6 particles with the Gaussian core exp(−2r²) in a periodic 3D cell

6 identical classical particles lie in a periodic cell of volume 6, which is a 1 : 1 : √2 box. They and their images interact by v(r) = exp(−2r²). Enclose e₀, the least value of the energy per particle e.

Bounds, including those on the frustration, are rounded outwards (lower ones down, upper ones up). Gaps come from the printed bounds.

The edges are 1.619, 1.619, 2.289, and the wave exp(2πik·x) with indices (n₁ n₂ n₃) has k² = q/5.241, where q = 2n₁² + 2n₂² + n₃². Take Ewald's split v = s + w with w = v and s = 0, as this Gaussian is wide, and let a hat denote the Fourier transform. Then e = b + ½ Σ s(r) + ½ Σ m ŵ(k). The first sum is over a particle's partners and images, averaged over particles, and the second over k ≠ 0, with m = |Σ exp(2πik·x)|²/36. The constant is b = [ŵ(0) − w(0)]/2 = 0.48435. Both sums are nonnegative, so e₀ ≥ 0.4843.

A Bravais lattice fits if its reciprocal basis has integer indices with determinant ±6. The best found are:
basis | q | first three r (partners) | ½ Σ m ŵ | e, at most
(1 1 1) (1 −1 1) (1 1 −2) | 5, 5, 8 | 0.935 (2), 1.145 (8), 1.322 (2) | 0.0396 | 0.5240
(1 −1 −1) (1 1 −1) (1 0 2) | 5, 5, 6 | 0.935 (2), 1.045 (4), 1.322 (2) | 0.0438 | 0.5282
(1 −1 0) (1 0 2) (1 1 −2) | 4, 6, 8 | 0.853 (2), 1.079 (2), 1.145 (2) | 0.0609 | 0.5453
(1 1 0) (1 −1 −1) (1 −1 2) | 4, 5, 8 | 0.853 (2), 1.079 (2), 1.145 (4) | 0.0657 | 0.5501
None of 304 numerical descents beats the first.

Following Delsarte and Yudin, move a function g(x) = Σ g_k cos(2πk·x)/6 from the first sum to the second. Both stay nonnegative if g lies below s summed over images and g_k ≥ −ŵ(k), and the bound rises by [g₀ − g(0)]/2. Linear programs find g, and Taylor bounds on boxes prove the inequality. Gaps are relative to the 0.0397 between b and the upper bound. Unused waves have g_k = 0, so their ½ Σ m ŵ is dropped, which is listed for the best trial on the same scale. The relaxed (dual) optimum can give an unused wave an impossible m ≤ −0.002, and the first with k² < 5.5 is named.
q up to | waves | lower bound | gap | dropped | violated | seconds
1 | 2 | no gain | – | 100% | – | 0.06
3 | 14 | no gain | – | 100% | – | 0.06
6 | 36 | 0.5110 | 33% | 10% | m(1 0 3) = −0.031 | 0.2
12 | 98 | 0.5167 | 18% | under 0.1% | m(1 1 3) = −0.44 | 0.2
19 | 180 | 0.5179 | 15% | under 0.1% | m(3 1 0) = −0.015 | 0.4
25 | 262 | 0.5181 | 15% | under 0.1% | m(1 0 5) = −0.057 | 0.6
So 0.5181 ≤ e₀ ≤ 0.5240.

Some waves of the best certificate, with m averaged over those related by symmetry (uncertified; 0 means zero within the solvers' tolerance):
indices | number | q | k | ŵ | ŵ + g_k | m, relaxed | m, trial
(0 0 1) | 2 | 1 | 0.437 | 0.768 | 0.667 | 0 | 0
(1 0 0) | 4 | 2 | 0.618 | 0.300 | 0.230 | 0 | 0
(1 0 1) | 8 | 3 | 0.757 | 0.117 | 0.0733 | 0 | 0
(0 0 2) | 2 | 4 | 0.874 | 0.0456 | 0.0230 | 0 | 0
(1 1 0) | 4 | 4 | 0.874 | 0.0456 | 0.0149 | 0 | 0
(1 1 1) | 8 | 5 | 0.977 | 0.0178 | 0 | 0.34 | 0.50
(1 0 2) | 8 | 6 | 1.070 | 0.00693 | 0 | 0.20 | 0
(1 1 2) | 8 | 8 | 1.235 | 0.00105 | 0 | 0.59 | 0.50
(2 0 0) | 4 | 8 | 1.235 | 0.00105 | 0 | 0.62 | 0.50
(0 0 3) | 2 | 9 | 1.310 | 0.000411 | 0 | 0.35 | 1
(2 0 1) | 8 | 9 | 1.310 | 0.000411 | 0 | 0.20 | 0.25
Over all waves, and from unrounded values, the trial's ½ Σ (ŵ + g_k) m is 3% of the gap, and its pairs' s − g is the rest.

The infinite bcc crystal has e = 0.5079. This cell provably frustrates it, by between 0.010 and 0.017 per particle.